Densest packings on the Cairo pentagonal lattice that avoid given separations

The infinite Cairo pentagonal lattice has sites (0,0), (4,4) of type A and (1,−3), (−3,−1), (3,1), (−1,3) of type B, repeated with periods (8,0) and (0,8), with metric R² = x² + y². Each site has an occupation n = 0 or 1. Pairs fall into symmetry classes, and no two particles may form a pair of an excluded class.

class | R² | example | pairs per site
1 | 8 | (5,−1) to (3,1), B–B | 1/3
3 | 20 | (3,1) to (−1,3), B–B | 4/3
4 | 26 | (0,0) to (1,5), A–B | 4/3
5 | 32 | (0,0) to (4,4), A–A | 2/3
6 | 40 | (−3,−1) to (3,1), B–B | 2/3
9 | 64 | (−5,1) to (3,1), B–B | 4/3

Bound the greatest density θ of this hard-core gas, over all configurations, when the excluded classes are {1, 4, 5}, {1, 3, 4, 5}, {1, 3, 4, 5, 6} or {1, 3, 4, 5, 6, 9}.

An inequality that holds in every state of a small cluster can be averaged over all the cluster's symmetry images. That makes it a linear constraint on θ = ⟨n⟩ and on each class's P = ⟨nᵢnⱼ⟩ in any configuration, periodic or not. Below, a, b, c, … are the values on a cluster's sites, in order, and brackets give the classes of their pairs. In terms of the densities on each type of site, θ = (θ_A + 2θ_B)/3.

Excluding {1, 4, 5}.
On the pair a (5,−1), b (3,1) [types BB; excluded], ⟨(1−a)(1−b)⟩ = 1 − 2θ_B ≥ 0. Hence θ ≤ 2/3.
On (0,0), (4,4) [types AA; excluded], ⟨(1−a)(1−b)⟩ = 1 − 2θ_A ≥ 0. With the constraints so far, θ ≤ 1/2.
On the triangle a (5,−1), b (0,0), c (4,4) [types BAA; all pairs excluded], only one particle fits, so 1 − 2θ_A − θ_B ≥ 0. With the constraints so far, θ ≤ 5/12.
With particles only at (−3,−1), (3,1), (7,3), (4,4), (1,5), with periods (8,8), (8,−8) (12-site cell), θ = 5/12 is attained.

Excluding {1, 3, 4, 5}.
On (3,1), (−1,3), (1,5) [types BBB; all pairs excluded], only one particle fits, so 1 − 3θ_B ≥ 0. With the constraints so far, θ ≤ 1/3.
With particles only where y ≡ 0 mod 3 (18-site cell), θ = 1/3 is attained.

Excluding {1, 3, 4, 5, 6}.
On a (0,0), b (3,1), c (−1,3), d (4,4), e (1,5) [types ABBAB; ad, ae, bc, be, cd, ce excluded; ab, ac, bd, de in a further class 2, with R² = 10], the integer N = a+b+c+d+e has ⟨N⟩ = 2θ_A + 3θ_B and ⟨N²⟩ = 2θ_A + 3θ_B + 8P₂, so (N−1)(N−2) ≥ 0 gives 1 − 2θ_A − 3θ_B + 4P₂ ≥ 0. On the centred square a (1,−3), b (−3,−1), c (0,0), d (3,1), e (−1,3) [types BBABB; ab, ad, ae, bd, be, de excluded; ac, bc, cd, ce in 2], N = a+b−c+d+e has ⟨N⟩ = −θ_A + 4θ_B and ⟨N²⟩ = θ_A + 4θ_B − 8P₂, so N(N−1) ≥ 0 gives θ_A − 4P₂ ≥ 0. Adding these two cancels P₂ and leaves 1 − θ_A − 3θ_B ≥ 0. With the constraints so far, θ ≤ 4/15.
With particles only where y ≡ 0, 3, 9, 12 mod 20 (30-site cell), θ = 4/15 is attained.

Excluding {1, 3, 4, 5, 6, 9}. The bound θ ≤ 4/15 still holds.
With particles only where 4x + 3y ≡ 0, 1, 3, 5, 7, 8, 16, 32 mod 40 (30-site cell), θ = 4/15 is attained.

excluded classes | sites in the largest cluster that the bound uses | upper bound | packing's density | gap relative to that density
{1, 4, 5} | 3 | 5/12 | 5/12 | 0
{1, 3, 4, 5} | 3 | 1/3 | 1/3 | 0
{1, 3, 4, 5, 6} | 5 | 4/15 | 4/15 | 0
{1, 3, 4, 5, 6, 9} | 5 | 4/15 | 4/15 | 0